Casimir bounds for spins 1/2 on a 12-site fragment of the face-centred cubic lattice

All 12 sites have spin s = 1/2. H = Σ J Sᵢ·Sⱼ over 25 bonds:
J = 1 on 1–2, 1–3, 1–4, 2–4, 2–7, 2–9, 2–10, 3–4, 3–8, 3–9, 3–11, 4–5, 4–6, 4–9, 4–10, 4–11, 5–10, 6–11, 7–9, 8–9, 9–10, 9–11, 9–12, 10–12, 11–12
Bound E₀, the lowest of its 4096 energies, by splitting H into solvable pieces.

Bounds are rounded outwards (lower ones down, upper ones up). Gaps, the slack and its shares come from the printed numbers.

If H is a sum of pieces, E₀ is at least the sum of their lowest eigenvalues. S(A) sums the spins on the sites A, so S(A)² = Σ s(s+1) + 2Σ Sᵢ·Sⱼ. Two such spins of sizes a and b, coupled to c (written a ⊗ b → c), have S(A)·S(B) = [c(c+1) − a(a+1) − b(b+1)]/2. Images are under the 4 symmetries generated by (2 3)(5 6)(7 8)(10 11) and (1 12)(2 10)(3 11)(4 9)(5 7)(6 8).

Minimizing each bond, E₀ ≥ −25×(1/2)×(1/2 + 1) = −18.75. That would need S₄·S(1,2,3,5,6,9,10,11) = −8×0.75 = −6, below its minimum −2.5.

A star is a site with some of its neighbours. A linear program shares the couplings among stars:
  0.25 S₄·S(1,2,5,6,9,10) ≥ −0.25×(1/2)×(3 + 1) = −0.5; likewise S₄·S(1,3,5,6,9,11), S₉·S(2,4,7,8,10,12) and S₉·S(3,4,7,8,11,12)
  0.25 S₄·S(1,2,5,6,10) ≥ −0.25×(1/2)×(5/2 + 1) = −0.4375; likewise S₄·S(1,3,5,6,11), S₉·S(2,7,8,10,12) and S₉·S(3,7,8,11,12)
  0.5 S₂·S(1,4,7,9) ≥ −0.5×(1/2)×(2 + 1) = −0.75; likewise S₃·S(1,4,8,9), S₁₀·S(4,5,9,12) and S₁₁·S(4,6,9,12)
  0.5 S₂·S(1,7,10) ≥ −0.5×(1/2)×(3/2 + 1) = −0.625; likewise S₃·S(1,8,11), S₁₀·S(2,5,12) and S₁₁·S(3,6,12)
Pairs in several pieces get their full J: 2×0.5 = 1 on 1–2, 2–7, 2–10; 4×0.25 = 1 on 1–4, 4–5, 4–9; 0.5 + 2×0.25 = 1 on 2–4, 2–9 (and pairs equivalent by symmetry). So E₀ ≥ −4×0.5 − 4×0.4375 − 4×0.75 − 4×0.625 = −9.25. No weights do better: ⟨Sᵢ·Sⱼ⟩ = −0.25 on 1–2, 2–4, 2–9, 2–10, 4–5, 4–9; −0.75 on 1–4, 2–7 (and images) obeys all such inequalities at this energy. But it makes S(1,2,4)² = 2.25 + 2×(−2×0.25 − 0.75) = −0.25, below its minimum 0.75.

Adding triangles and tetrahedra:
  0.1 S₄·S(2,3,5,6,9) ≥ −0.1×(1/2)×(5/2 + 1) = −0.175; likewise S₉·S(4,7,8,10,11)
  0.1 S₄·S(2,5,6,9) ≥ −0.1×(1/2)×(2 + 1) = −0.15; likewise S₄·S(3,5,6,9), S₉·S(4,7,8,10) and S₉·S(4,7,8,11)
  0.3 S₂·S(1,7,10) ≥ −0.3×(1/2)×(3/2 + 1) = −0.375; likewise S₃·S(1,8,11), S₁₀·S(2,5,12) and S₁₁·S(3,6,12)
  0.1 S(2,4,9,10)² ≥ 0; likewise S(3,4,9,11)²
  0.2 S₁·S(2,3) ≥ −0.2×(1/2)×(1 + 1) = −0.2; likewise S₁₂·S(10,11)
  0.25 S(1,2,4)² ≥ 0.25×(1/2)×(3/2) = 0.1875; likewise S(1,3,4)², S(9,10,12)² and S(9,11,12)²
  0.05 S(2,4,10)² ≥ 0.05×(1/2)×(3/2) = 0.0375; likewise S(2,9,10)², S(3,4,11)² and S(3,9,11)²
  0.35 S(2,7,9)² ≥ 0.35×(1/2)×(3/2) = 0.2625; likewise S(3,8,9)², S(4,5,10)² and S(4,6,11)²
Pairs in several pieces get their full J: 0.5 + 0.3 + 0.2 = 1 on 1–2; 2×0.5 = 1 on 1–4; 0.5 + 0.2 + 3×0.1 = 1 on 2–4; 0.7 + 0.3 = 1 on 2–7; 0.7 + 0.2 + 0.1 = 1 on 2–9; 2×0.3 + 0.2 + 2×0.1 = 1 on 2–10; 0.7 + 3×0.1 = 1 on 4–5; 2×0.2 + 6×0.1 = 1 on 4–9 (and pairs equivalent by symmetry). Subtract the squares' s(s+1) terms, 8.6×0.75 = 6.45. So E₀ ≥ −2×0.175 − 4×0.15 − 4×0.375 − 2×0.2 + 4×0.1875 + 4×0.0375 + 4×0.2625 − 6.45 = −7.35. Bicliques such as S(4,9)·S(2,3,10,11) gain nothing.

Any state's mean energy bounds E₀ from above. A collinear state with 2, 3, 5, 6, 9, 12 down frustrates 1–4, 2–9, 3–9, 4–10, 4–11, 9–12 and gives −19×0.25 + 6×0.25 = −3.25. In a coupled state Sᵢ acts as gᵢS(A) (projection theorem), with g = 1 at first. Joining A to B adds the energy K times the product S(A)·S(B), where K = Σ J gᵢgⱼ over the bonds between them:
  Align S(2,3) to 1: g = 1/2.
  Align S(5,6) to 1: g = 1/2.
  Align S(7,8) to 1: g = 1/2.
  Align S(10,11) to 1: g = 1/2.
  S₁ with S(2,3), 1/2 ⊗ 1 → 1/2: product (0.75 − 0.75 − 2)/2 = −1, K = 2×1×(1/2) = 1, energy −1; g scales by (0.75 − 1)/0.75 = −1/3 and 4/3.
  S(1,2,3) with S(5,6), 1/2 ⊗ 1 → 3/2: product (3.75 − 0.75 − 2)/2 = 0.5, K = 0, energy 0; g scales by (0.75 + 0.5)/3.75 = 1/3 and 2/3.
  S(1,2,3,5,6) with S₄, 3/2 ⊗ 1/2 → 1: product (2 − 3.75 − 0.75)/2 = −1.25, K = 1×(−1/9) + 2×1×(2/9) + 2×1×(1/3) = 1, energy −1.25; g scales by (3.75 − 1.25)/2 = 5/4 and −1/4.
  S(1…6) with S₉, 1 ⊗ 1/2 → 3/2: product (3.75 − 2 − 0.75)/2 = 0.5, K = 2×1×(5/18) + 1×(−1/4) = 11/36, energy 11/72; g scales by (2 + 0.5)/3.75 = 2/3 and 1/3.
  S(10,11) with S₁₂, 1 ⊗ 1/2 → 1/2: product (0.75 − 2 − 0.75)/2 = −1, K = 2×1×(1/2) = 1, energy −1; g scales by (2 − 1)/0.75 = 4/3 and −1/3.
  S(1…6,9) with S(7,8), 3/2 ⊗ 1 → 1/2: product (0.75 − 3.75 − 2)/2 = −2.5, K = 2×1×(5/27)×(1/2) + 2×1×(1/3)×(1/2) = 14/27, energy −35/27; g scales by (3.75 − 2.5)/0.75 = 5/3 and −2/3.
  S(1…9) with S(10,11,12), 1/2 ⊗ 1/2 → 0: product (0 − 0.75 − 0.75)/2 = −0.75, K = 2×1×(25/81)×(2/3) + 2×1×(−5/18)×(2/3) + 2×1×(25/54)×(2/3) + 2×1×(5/9)×(2/3) + 1×(−1/3)×(5/9) = 295/243, energy −295/324.
So E₀ ≤ −2×1 − 1.25 + 11/72 − 35/27 − 295/324 = −3437/648, with S = 0.

method | certified E₀ | relative gap to −5.7614
25 bonds | ≥ −18.7500 | 225%
+ 610 stars | ≥ −9.2500 | 61%
+ 18 triangles and tetrahedra | ≥ −7.3500 | 28%
+ 47 bicliques | ≥ −7.3500 | 28%
+ mixtures of S(A)², S(B)², S(A)·S(B) on pairs, ≤ 6 connected sites, stars or bicliques (0.2 s) | ≥ −6.5455 | 14%
SDP, ⟨O†O⟩ ≥ 0 for O linear in the spins (22 moments, <0.1 s) | ≥ −10.0443 | 74%
SDP, O quadratic (427 moments, 0.3 s) | ≥ −5.8605 | 1.7%
collinear | ≤ −3.2500 | 44%
coupled | ≤ −5.3040 | 7.9%
diagonalization (blocks ≤ 297, <0.1 s) | −5.7615 to −5.7614 | 0

Uncertified ⟨Sᵢ·Sⱼ⟩, averaged over images, in the ground state (coupled state in brackets): −0.416 (−0.500) on 1–2, 0.086 (0.139) on 1–4, −0.207 (−0.278) on 2–4, −0.385 (−0.231) on 2–7, 0.136 (0.139) on 2–9, −0.285 (−0.154) on 2–10, −0.389 (−0.417) on 4–5, −0.319 (−0.125) on 4–9. The last split's slack, −5.7614 + 7.35 = 1.5886, divides among its pieces by how far their means in that state (from unrounded correlations) exceed their minima:
piece | mean | minimum | share with images
0.25 S(1,2,4)² | 0.294 | 0.1875 | 27%
0.35 S(2,7,9)² | 0.341 | 0.2625 | 20%
0.1 S(2,4,9,10)² | 0.15 | 0 | 19%
0.3 S₂·S(1,7,10) | −0.326 | −0.375 | 12%
0.05 S(2,4,10)² | 0.077 | 0.0375 | 10%
0.1 S₄·S(2,5,6,9) | −0.130 | −0.15 | 5%
0.2 S₁·S(2,3) | −0.166 | −0.2 | 4%
0.1 S₄·S(2,3,5,6,9) | −0.151 | −0.175 | 3%

Diagonalization finds S = 0 for the ground state. It puts other total spins, led by 1, above −5.5306, so at least 0.2308 higher.